Bounds on LiHe₂H⁶⁺ (T shape, R = 1.25 bohr) carried over from other molecules

Two electrons move in the continuum around fixed nuclei: He(1), He(2) and Li are each a distance R from H, with He(1) and He(2) opposite and Li at right angles to them, where R = 1.25. In atomic units Ĥ = h₁ + h₂ + 1/r₁₂, with h = −∇²/2 − 1/r_H − 2/r_He(1) − 2/r_He(2) − 3/r_Li. Energies omit the nuclear repulsion, 2·2/1.25 + 3/1.25 + 2·6/1.7678 + 4/2.5 ≈ 13.988. The point group is C2v, with H at (0, 0, −0.47), He(1) at (0, 1.25, −0.47), He(2) at (0, −1.25, −0.47) and Li at (0, 0, 0.78). How well do certified results for other charges and sizes bound the energy E of its lowest singlet and triplet, with no new integral?

Bounds are rounded outwards (lower ones down, upper ones up), with L/κ and its weighted sum rounded down and the cost of missing charge up. Percentages come from the printed numbers.

Let another molecule have the certified lower bound L, and fit on some of these centres when enlarged κ times. Scaling gives κT − ΣZ/r + 1/r₁₂ ≥ L/κ with its charges Z, where T is the kinetic energy. Averaging over equivalent placings shares those charges out. From a library of solved molecules of comparable charge and size, a linear program picks some, with weights w that use no more repulsion than Ĥ has (Σw ≤ 1), and leave a share t = 1 − Σwκ ≥ 0 of T. If charges totalling z are missing once w is rounded down, they and tT are bounded like a hydrogenic atom, which costs z²/t for singlets and 5z²/(8t) for triplets. Then E is at least Σ wL/κ less that cost. Each row names a molecule, its charges and the centres that it is put on, and κ is the first two centres' distance here over that in the molecule (rounded up if irrational).

singlets of diatomics | L | κ | Z at H | Z at He(1) | Z at Li | L/κ | w
Li₂⁴⁺ (3, 3) on H, Li | −11.539 | 1.25/2 = 0.625 | 3 | 0 | 3 | −18.463 | 0.18
Li₂⁴⁺ (3, 3) on He(1), Li | −11.539 | 1.767767/2 ≈ 0.88389 | 0 | 1.5 | 3 | −13.055 | 0.289
Be₂⁶⁺ (4, 4) on He(1), He(2) | −18.805 | 2.5/2.5 = 1 | 0 | 4 | 0 | −18.805 | 0.25
B₂⁸⁺ (5, 5) on H, Li | −34.558 | 1.25/1 = 1.25 | 5 | 0 | 5 | −27.647 | 0.091
C₂¹⁰⁺ (6, 6) on He(1), Li | −44.857 | 1.767767/1.25 ≈ 1.41422 | 0 | 3 | 6 | −31.719 | 0.188
weighted sum |  | 0.99756757 | 0.995 | 1.9975 | 2.99 | −20.2766 | 0.998

With z = 0.005 + 2·0.0025 + 0.01 and t = 0.00243243, E ≥ −20.2766 − 0.1645 = −20.4411.

singlets of up to three centres | L | κ | Z at H | Z at He(1) | Z at Li | L/κ | w
He₃⁴⁺ (2, 2, 2) on He(1), H, Li | −7.594 | 1.25/2 = 0.625 | 2 | 1 | 2 | −12.151 | 0.26
LiHe₂⁵⁺ (2, 3, 2) on He(1), Li, He(2) | −11.355 | 1.767767/2 ≈ 0.88389 | 0 | 2 | 3 | −12.847 | 0.14
LiHeH⁴⁺ (3, 2, 1) on Li, H, He(1) | −12.000 | 1.25/1.25 = 1 | 2 | 0.5 | 3 | −12.000 | 0.239
Be₃¹⁰⁺ (4, 4, 4) on He(1), Li, He(2) | −27.909 | 1.767767/1.25 ≈ 1.41422 | 0 | 4 | 4 | −19.735 | 0.334
weighted sum |  | 0.99759408 | 0.998 | 1.9955 | 2.993 | −14.4174 | 0.973

With z = 0.002 + 2·0.0045 + 0.007 and t = 0.00240592, E ≥ −14.4174 − 0.1347 = −14.5521.

singlets of up to four centres | L | κ | Z at H | Z at He(1) | Z at Li | L/κ | w
He₃⁴⁺ (2, 2, 2) on He(1), H, Li | −7.594 | 1.25/2 = 0.625 | 2 | 1 | 2 | −12.151 | 0.153
LiHe₂⁵⁺ (2, 3, 2) on He(1), Li, He(2) | −11.355 | 1.767767/2 ≈ 0.88389 | 0 | 2 | 3 | −12.847 | 0.153
Be₃¹⁰⁺ (4, 4, 4) on He(1), Li, He(2) | −27.909 | 1.767767/1.25 ≈ 1.41422 | 0 | 4 | 4 | −19.735 | 0.298
LiHeH₂⁵⁺ (2, 1, 1, 3) on H, He(1), He(2), Li | −13.250 | 1.25/1.25 = 1 | 2 | 1 | 3 | −13.250 | 0.346
weighted sum |  | 0.99829773 | 0.998 | 1.997 | 2.995 | −14.2903 | 0.95

With z = 0.002 + 2·0.003 + 0.005 and t = 0.00170227, E ≥ −14.2903 − 0.0993 = −14.3896. From above, the library's best singlet trial function for this shape, that of LiHeH₂⁵⁺ (2, 1, 1, 3) on H, He(1), He(2), Li, with κ = 1, has T ≤ 6.611, 1/r₁₂ ≤ 1.310 and Σ1/r ≥ 2.314 at H, 1.281 at He(1)/He(2) and 4.659 at Li, so E ≤ 6.611 + (1.310 − 2.314 − 4·1.281 − 3·4.659) ≤ −13.494.

triplets of diatomics | L | κ | Z at H | Z at He(1) | Z at Li | L/κ | w
Li₂⁴⁺ (3, 3) on H, Li | −11.508 | 1.25/2 = 0.625 | 3 | 0 | 3 | −18.413 | 0.014
BeLi⁵⁺ (4, 3) on Li, He(1) | −15.518 | 1.767767/2 ≈ 0.88389 | 0 | 1.5 | 4 | −17.557 | 0.46
Be₂⁶⁺ (4, 4) on He(1), He(2) | −18.805 | 2.5/2.5 = 1 | 0 | 4 | 0 | −18.805 | 0.307
B₂⁸⁺ (5, 5) on H, Li | −34.001 | 1.25/1 = 1.25 | 5 | 0 | 5 | −27.201 | 0.191
C₂¹⁰⁺ (6, 6) on He(1), Li | −44.837 | 1.767767/1.25 ≈ 1.41422 | 0 | 3 | 6 | −31.705 | 0.026
weighted sum |  | 0.99785912 | 0.997 | 1.996 | 2.993 | −20.1269 | 0.998

With z = 0.003 + 2·0.004 + 0.007 and t = 0.00214088, E ≥ −20.1269 − 0.0946 = −20.2215.

triplets of up to three centres | L | κ | Z at H | Z at He(1) | Z at Li | L/κ | w
He₃⁴⁺ (2, 2, 2) on He(1), H, Li | −7.376 | 1.25/2 = 0.625 | 2 | 1 | 2 | −11.802 | 0.213
LiHe₂⁵⁺ (2, 3, 2) on He(1), Li, He(2) | −10.279 | 1.767767/2 ≈ 0.88389 | 0 | 2 | 3 | −11.630 | 0.427
Li₂He⁶⁺ (3, 3, 2) on Li, H, He(1) | −17.118 | 1.25/1 = 1.25 | 3 | 1 | 3 | −13.695 | 0.144
Be₃¹⁰⁺ (4, 4, 4) on He(1), H, Li | −34.012 | 1.25/0.8 = 1.5625 | 4 | 2 | 4 | −21.768 | 0.034
Be₃¹⁰⁺ (4, 4, 4) on He(1), Li, He(2) | −27.379 | 1.767767/1.25 ≈ 1.41422 | 0 | 4 | 4 | −19.360 | 0.179
weighted sum |  | 0.99681641 | 0.994 | 1.995 | 2.991 | −13.6575 | 0.997

With z = 0.006 + 2·0.005 + 0.009 and t = 0.00318359, E ≥ −13.6575 − 0.1227 = −13.7802.

triplets of up to four centres | L | κ | Z at H | Z at He(1) | Z at Li | L/κ | w
LiHe₂⁵⁺ (2, 3, 2) on He(1), Li, He(2) | −10.279 | 1.767767/2 ≈ 0.88389 | 0 | 2 | 3 | −11.630 | 0.11
Li₃⁷⁺ (3, 3, 3) on He(1), H, Li | −16.009 | 1.25/1.5 = 5/6 | 3 | 1.5 | 3 | −19.211 | 0.055
Be₃¹⁰⁺ (4, 4, 4) on He(1), Li, He(2) | −27.379 | 1.767767/1.25 ≈ 1.41422 | 0 | 4 | 4 | −19.360 | 0.215
LiH₃⁴⁺ (1, 1, 1, 3) on H, He(1), He(2), Li | −8.992 | 1.25/1.5 = 5/6 | 1 | 1 | 3 | −10.791 | 0.403
He₄⁶⁺ (2, 2, 2, 2) on H, He(1), He(2), Li | −11.869 | 1.25/1.25 = 1 | 2 | 2 | 2 | −11.869 | 0.215
weighted sum |  | 7484639/7500000 | 0.998 | 1.9955 | 2.994 | −13.3990 | 0.998

With z = 0.002 + 2·0.0045 + 0.006 and t = 15361/7500000, E ≥ −13.3990 − 0.0882 = −13.4872. From above, the library's best triplet trial function for this shape, that of HeH₃³⁺ (1, 1, 1, 2) on H, He(1), He(2), Li, with κ = 5/6, has T ≤ 3.288, 1/r₁₂ ≤ 0.542 and Σ1/r ≥ 1.882 at H, 1.202 at He(1)/He(2) and 2.673 at Li, so E ≤ 3.288/(5/6)² + (0.542 − 1.882 − 4·1.202 − 3·2.673)/(5/6) ≤ −12.265.

Solving this system directly shows the losses. In brackets is each bound's distance from the direct upper bound, relative to the ionization energy (the ion's ground energy, from a separate trial function, less this level's upper bound: −7.650 + 13.726 = 6.076 for ¹A₁, −7.650 + 12.625 = 4.975 for ³A₁):

spin | direct enclosure | direct, without electron repulsion | carried lower bounds | carried upper bound
singlet | [−13.7269238, −13.7268385] | −15.308 (26%) | −20.4411 (111%), −14.5521 (14%), −14.3896 (11%) | −13.494 (3.8%)
triplet | [−12.625461, −12.625316] | −13.312 (14%) | −20.2215 (153%), −13.7802 (23%), −13.4872 (17%) | −12.265 (7.2%)

The carried bounds alone put the triplet at least 0.0068 above the singlet.